Density-matrix bounds for the 2-cyanoallyl radical (C₄H₄N) as the C1–C2 bond stretches, (7e, 7o)

The model geometry is planar C2v, with these bond lengths in Å: C1–C2, C2–C4 1.38; C2–C3 1.43; C3–N 1.14; C1–H1, C4–H3 1.08; C1–H2, C4–H4 1.07. Angles: C2–C3–N 180°, C4–C2–C1 125°, H1–C1–C2 120°, H2–C1–C2 121°. Dihedral: C4–C2–C1–H1 0°. From there C1–C2 is set to r = 1.2, 1.38, 1.7, 2, 2.3, 2.8 and 3.4 Å, the pieces moving rigidly. At each point H is the Coulomb Hamiltonian of 7 electrons in the 7 natural orbitals of a ²A″ CASSCF/6-31G solution, with 14 inner orbitals (13 a′, 1 a″) kept full. This finite model is defined by its integrals in double precision, and its lower bounds say nothing about the continuum.

Orbitals at 1.38 Å (Cs labels; main atomic weights):
1 (a′): σ(C2–C3); C3 2p 30%, C2 2p 27%, C3 2s 19%
2 (a′): σ(C1–C2); C2 2p 42%, C1 2p 35%
3 (a″): π(C1–C2, C2–C4); C2 2p 50%, C1 2p 27%
4 (a″): nonbonding π; C4 2p 57%, C1 2p 42%
5 (a″): π*(C1–C2, C2–C4); C2 2p 45%, C1 2p 30%
6 (a′): σ*(C1–C2); C2 2s 28%, C1 2p 27%, C2 2p 20%
7 (a′): σ*(C2–C3); C2 2p 40%, C3 2s 29%

E(r) is H's lowest doublet eigenvalue, in millihartree (mEh) from −208.087 hartree. The correlation energy will mean its depth below Φ, the high-spin determinant of these orbitals with most weight in that state. How do the lower bounds hold up along this path, and what do they prove about its shape?

Energy bounds are rounded outwards (lower ones down, upper ones up). The gaps and percentages that follow come from the printed numbers.

⟨H⟩ is linear in the one- and two-electron density matrices (the moments), so its minimum under conditions that every state obeys is a lower bound, here certified in interval arithmetic. The minimizing moments are called the optimum. With annihilators a, occupations n = a†a and their total N, ⟨B†B⟩ ≥ 0 for any linear combination B of monomials aa (D), a†a† (Q) or a†a (G). For aaa (T1) or a†aa (T2), the three-electron terms cancel in ⟨B†B + BB†⟩ ≥ 0. With S_z = S = 1/2, the sum rules are ⟨X(N↑ − 4)⟩ = ⟨X(N↓ − 3)⟩ = ⟨XS₊⟩ = 0 for X = 1 or a†a.

Full CI gives the trial state Ψ (²A″), which is numerically exact, so the gaps below are the lower bounds' own slack.
r | natural occupations | weight of Φ | correlation energy | E ≤
1.2 Å | 1.99 1.99 1.94 1.00 0.06 0.01 0.01 | 0.95 | 66.6 | −33.581
1.38 Å | 1.99 1.98 1.91 1.00 0.09 0.02 0.01 | 0.91 | 84.8 | −84.380
1.7 Å | 1.99 1.96 1.89 1.00 0.11 0.04 0.01 | 0.90 | 87.3 | −53.058
2 Å | 1.99 1.91 1.89 1.00 0.11 0.09 0.01 | 0.89 | 93.6 | −0.137
2.3 Å | 1.98 1.88 1.81 1.00 0.19 0.12 0.01 | 0.83 | 112 | 44.293
2.8 Å | 1.99 1.87 1.49 1.00 0.51 0.13 0.01 | 0.63 | 164 | 84.167
3.4 Å | 1.99 1.87 1.20 1.00 0.80 0.13 0.01 | 0.45 | 232 | 96.067
At 3.4 Å, Φ is a poor reference. It may lie well above the Hartree–Fock determinant, which would make the relative gaps there look smaller.

Lower bounds, with each gap as a share of the correlation energy:
r | DQ | DQG | DQG+T1 | DQG+T1+T2
1.2 Å | −186.9 (230%) | −38.65 (7.6%) | −34.593 (1.5%) | −33.669 (0.13%)
1.38 Å | −265.5 (214%) | −90.93 (7.7%) | −85.717 (1.6%) | −84.535 (0.18%)
1.7 Å | −303 (286%) | −61.02 (9.1%) | −54.736 (1.9%) | −53.285 (0.26%)
2 Å | −345 (368%) | −8.31 (8.7%) | −1.974 (2.0%) | −0.414 (0.30%)
2.3 Å | −396 (393%) | 36.05 (7.4%) | 42.415 (1.7%) | 43.993 (0.27%)
2.8 Å | −467 (336%) | 76.46 (4.7%) | 82.530 (1.0%) | 83.947 (0.13%)
3.4 Å | −531 (270%) | 89.32 (2.9%) | 95.013 (0.45%) | 95.944 (0.053%)
mean seconds | 0.3 | 0.5 | 0.9 | 6.5

Next is the DQG optimum, uncertified. An eigenvalue is the least value of a condition's mean square over B with coefficients of norm 1 (– if above −10⁻⁵).
r | DQG gap | largest difference from Ψ's occupations | T1 eigenvalue | T2 eigenvalue | gap closed by T1
1.2 Å | 5.069 | 0.0055 | −0.0029 | −0.0051 | 80%
1.38 Å | 6.55 | 0.0065 | −0.0043 | −0.0066 | 80%
1.7 Å | 7.962 | 0.0086 | −0.0065 | −0.0094 | 79%
2 Å | 8.173 | 0.010 | −0.0095 | −0.014 | 78%
2.3 Å | 8.243 | 0.014 | −0.016 | −0.024 | 77%
2.8 Å | 7.707 | 0.015 | −0.022 | −0.033 | 79%
3.4 Å | 6.747 | 0.014 | −0.023 | −0.036 | 84%

At 1.38 Å, Ψ has the leading weights |2221000⟩ 0.912, |2211100⟩ 0.050, |2201200⟩ 0.017 (digits are occupations of that point's natural orbitals, in order). The DQG optimum violates T1, for example on orbitals 1 [σ(C2–C3)], 5 [π*(C1–C2, C2–C4)] and 7 [σ*(C2–C3)]. For B = a₇↓a₅↑a₁↓ (braces are anticommutators), {B†, B} = n₁↓n₅↑n₇↓ + (1−n₁↓)(1−n₅↑)(1−n₇↓) = 1 − n₁↓ − n₅↑ − n₇↓ + n₁↓n₅↑ + n₁↓n₇↓ + n₅↑n₇↓ has the mean 0.0017 in Ψ, but −0.0017 in that optimum. Alone, this inequality gives E ≥ −90.90, closing 0.5% of the gap.

That optimum also violates T2, for example on orbitals 3 [π(C1–C2, C2–C4)] and 7 [σ*(C2–C3)]. For B = a†₇↓a₇↑a₃↓, {B†, B} = n₃↓n₇↑(1−n₇↓) + (1−n₃↓)(1−n₇↑)n₇↓ = n₇↓ + n₃↓n₇↑ − n₃↓n₇↓ − n₇↑n₇↓ has the mean 0.0015 in Ψ, but −0.0020 in that optimum. Alone, this inequality gives E ≥ −90.91, closing 0.3% of the gap.

At 2.3 Å, where the DQG gap is largest in mEh, Ψ has the leading weights |2221000⟩ 0.826, |2201200⟩ 0.068, |2021020⟩ 0.043. The DQG optimum violates T1, for example on orbitals 2 [π(C2–C4)], 3 [σ(C1–C2)], 5 [σ*(C1–C2)] and 6 [π*(C2–C4)]. Take B₁ = a₅↑a₂↓a₂↑ and B₂ = a₆↑a₃↓a₂↑.
rounded mean of | Ψ | DQG
{B₁†, B₁} = n₂↑n₂↓n₅↑ + (1−n₂↑)(1−n₂↓)(1−n₅↑) = 1 − n₂↑ − n₂↓ − n₅↑ + n₂↑n₂↓ + n₂↑n₅↑ + n₂↓n₅↑ | 0.1416 | 0.1358
{B₂†, B₂} = n₂↑n₃↓n₆↑ + (1−n₂↑)(1−n₃↓)(1−n₆↑) | 0.0081 | 0.0021
{B₁†, B₂} = [n₂↑ + (1−n₂↑)]a†₂↓a†₅↑a₆↑a₃↓ = a†₂↓a†₅↑a₆↑a₃↓ | 0.0292 | 0.0310
In the last column the cross term's size exceeds the Cauchy–Schwarz limit √(0.1358×0.0021) = 0.0169. For B = B₁ − 3B₂, ⟨B†B + BB†⟩ = 0.1358 + 9×0.0021 − 6×0.0310 = −0.0313, against 0.0393 in Ψ. Alone, this 2×2 block gives E ≥ 36.12, closing 0.8% of the gap.

That optimum also violates T2, for example on orbitals 2 [π(C2–C4)], 3 [σ(C1–C2)], 5 [σ*(C1–C2)] and 6 [π*(C2–C4)]. Take B₁ = a†₆↑a₅↓a₂↑ and B₂ = a†₆↑a₆↓a₃↑.
rounded mean of | Ψ | DQG
{B₁†, B₁} = n₂↑n₅↓(1−n₆↑) + (1−n₂↑)(1−n₅↓)n₆↑ = n₆↑ + n₂↑n₅↓ − n₂↑n₆↑ − n₅↓n₆↑ | 0.1220 | 0.1185
{B₂†, B₂} = n₃↑(1−n₆↑)n₆↓ + (1−n₃↑)n₆↑(1−n₆↓) | 0.0076 | 0.0027
{B₁†, B₂} = [(1−n₆↑) + n₆↑]a†₂↑a†₅↓a₆↓a₃↑ = a†₂↑a†₅↓a₆↓a₃↑ | 0.0255 | 0.0290
In the last column the cross term's size exceeds the Cauchy–Schwarz limit √(0.1185×0.0027) = 0.0179. For B = B₁ − 3B₂, ⟨B†B + BB†⟩ = 0.1185 + 9×0.0027 − 6×0.0290 = −0.0312, against 0.0374 in Ψ. Alone, this 2×2 block gives E ≥ 36.08, closing 0.4% of the gap.

At 3.4 Å, Ψ has the leading weights |2221000⟩ 0.449, |2201200⟩ 0.261, |2211100⟩ 0.204. The DQG optimum violates T1, for example on orbitals 2 [π(C2–C4)], 3 [σ(C1–C2)], 5 [σ*(C1–C2)] and 6 [π*(C2–C4)]. Take B₁ = a₆↓a₆↑a₅↑ and B₂ = a₆↑a₃↓a₂↑.
rounded mean of | Ψ | DQG
{B₁†, B₁} = n₅↑n₆↑n₆↓ + (1−n₅↑)(1−n₆↑)(1−n₆↓) = 1 − n₅↑ − n₆↑ − n₆↓ + n₅↑n₆↑ + n₅↑n₆↓ + n₆↑n₆↓ | 0.512 | 0.528
{B₂†, B₂} = n₂↑n₃↓n₆↑ + (1−n₂↑)(1−n₃↓)(1−n₆↑) | 0.015 | 0.005
{B₁†, B₂} = −[n₆↑ + (1−n₆↑)]a†₅↑a†₆↓a₃↓a₂↑ = −a†₅↑a†₆↓a₃↓a₂↑ | 0.076 | 0.083
In the last column the cross term's size exceeds the Cauchy–Schwarz limit √(0.528×0.005) = 0.051. For B = B₁ − 5B₂, ⟨B†B + BB†⟩ = 0.528 + 25×0.005 − 10×0.083 = −0.177, against 0.127 in Ψ. Alone, this 2×2 block, the better of two tried, gives E ≥ 89.37, closing 0.7% of the gap.

One point's lower bound and another's upper bound enclose E(3.4 Å) − E(1.38 Å), which the trial energies put at 180.447.
conditions | at least | at most | width over that
DQG | 89.32 − (−84.380) = 173.7 | 96.067 − (−90.93) = 186.997 | 7.4%
DQG+T1 | 95.013 − (−84.380) = 179.393 | 96.067 − (−85.717) = 181.784 | 1.3%
DQG+T1+T2 | 95.944 − (−84.380) = 180.324 | 96.067 − (−84.535) = 180.602 | 0.15%
DQG proves that 1.38 Å is the lowest of these points in this orbital space, whereas DQ cannot rule out 1.2 Å, 1.7 Å, 2 Å, 2.3 Å, 2.8 Å or 3.4 Å.